The magnetization curve of the spin-(½, 5/2) Heisenberg dimerized J₁–J₂ chain

Each cell n ∈ ℤ has spins aₙ and bₙ of lengths ½ and 5/2 (ħ = 1), and

H = H₀ − h Sᶻ_total, with H₀ = Σₙ [aₙ·bₙ + 0.5 bₙ·aₙ₊₁ + 2 (aₙ·aₙ₊₁ + bₙ·bₙ₊₁)].

Bound M, the ground state's Sᶻ per cell, for h ≥ 0.

Bounds on energies, M and h are rounded outwards (lower ones down, upper ones up). Widths come from the printed bounds.

Let e(h) be the ground-state energy per cell. At h = 14, the translates of

K = 0.25 a₁·b₁ + 0.75 a₂·b₂ + 0.5 b₁·a₂ + 2 a₁·a₂ + 2 b₁·b₂ − 7 aᶻ₁ − 7 aᶻ₂ − 7 bᶻ₁ − 7 bᶻ₂

add up to H. The lowest sectors of K begin at −28.749 for total Sᶻ = 2 (16 states), −31.308 for 3 (12), −31.905 for 4 (8) and −30.512 for 5 (4). So e(14) ≥ −31.905.

Below, L ≤ e comes in the same way from clusters of up to six spins, with the best added operator that cancels between translates. These are separate certificates, which are not printed, and L(14) = −31.165 improves on the bound from K. A matrix-product state with ⟨H₀⟩ ≤ ε and magnetization m (both rounded safely) gives e ≤ U = ε − hm, rounded up. Reversing all spins shows that M ≥ 0 for h > 0. A ground state at h is a trial state at h′, so (h′ − h)M ≤ U(h) − L(h′), and the best h′ on each side gives the last column. A cluster certificate proves M = 3 for h > 20.774.

h | ε | m | U | L | proved M
0 | −15.731 | 0 | −15.731 | −16.355 | within ±0.41
2 | −15.4361 | 0.2803 | −15.9967 | −16.533 | 0 to 0.69
4 | −14.418 | 0.6175 | −16.888 | −17.37 | 0.17 to 1.03
6 | −12.6641 | 0.9692 | −18.4793 | −18.948 | 0.55 to 1.39
8 | −10.6076 | 1.2643 | −20.722 | −21.254 | 0.88 to 1.66
10 | −8.2494 | 1.5266 | −23.5154 | −24.042 | 1.14 to 1.92
12 | −5.439 | 1.7821 | −26.8242 | −27.342 | 1.39 to 2.15
14 | −2.1213 | 2.0373 | −30.6435 | −31.165 | 1.65 to 2.36
16 | 1.7332 | 2.2943 | −34.9756 | −35.399 | 1.90 to 2.55
18 | 6.1778 | 2.5556 | −39.823 | −40.071 | 2.21 to 2.78
20 | 11.3722 | 2.8288 | −45.2038 | −45.383 | 2.56 to 2.97
22 | 14.875 | 3 | −51.125 | −51.125 | 3

The trial magnetization rises at every step of this grid until it saturates.

At h = 10, the rows 6 and 14 give (−18.948 + 23.5154)/4 ≤ M ≤ (−23.5154 + 31.165)/4. That interval depends on the cluster (a run of sites in the order a₁, b₁, a₂, …) as follows. The row a₁…b₂ beats the −31.905 of K on the same cluster, because K has only simple weights and no other added operator.

best of up to three clusters of each length, by the sum of both L | L(6) | L(14) | M(10) | width, as a part of saturation | time
a₁…b₂ | −20.742 | −31.904 | 0.69 to 2.10 | 47% | 0.3 s
b₁…b₃ | −18.976 | −31.167 | 1.13 to 1.92 | 26% | 2 s
first table (up to 6 spins) | −18.948 | −31.165 | 1.14 to 1.92 | 26% | 10 s

The rounded table can't prove an exactly flat plateau, but it limits how wide one can be. A state of magnetization M has ⟨H₀⟩ ≥ L + hM for every row of the first table. To be a ground state it must lie at or below every trial energy, which is possible only between the fields listed here for chosen values of M.

M | ⟨H₀⟩ ≥ | lowest h | highest h
0 | −16.355 | 0 | (−14.418 + 16.355)/0.6175 ≤ 3.14
1 | −12.948 | (−12.948 + 14.418)/(1 − 0.6175) ≥ 3.84 | (−10.6076 + 12.948)/(1.2643 − 1) ≤ 8.86
2 | −3.165 | (−3.165 + 8.2494)/(2 − 1.5266) ≥ 10.74 | (1.7332 + 3.165)/(2.2943 − 2) ≤ 16.65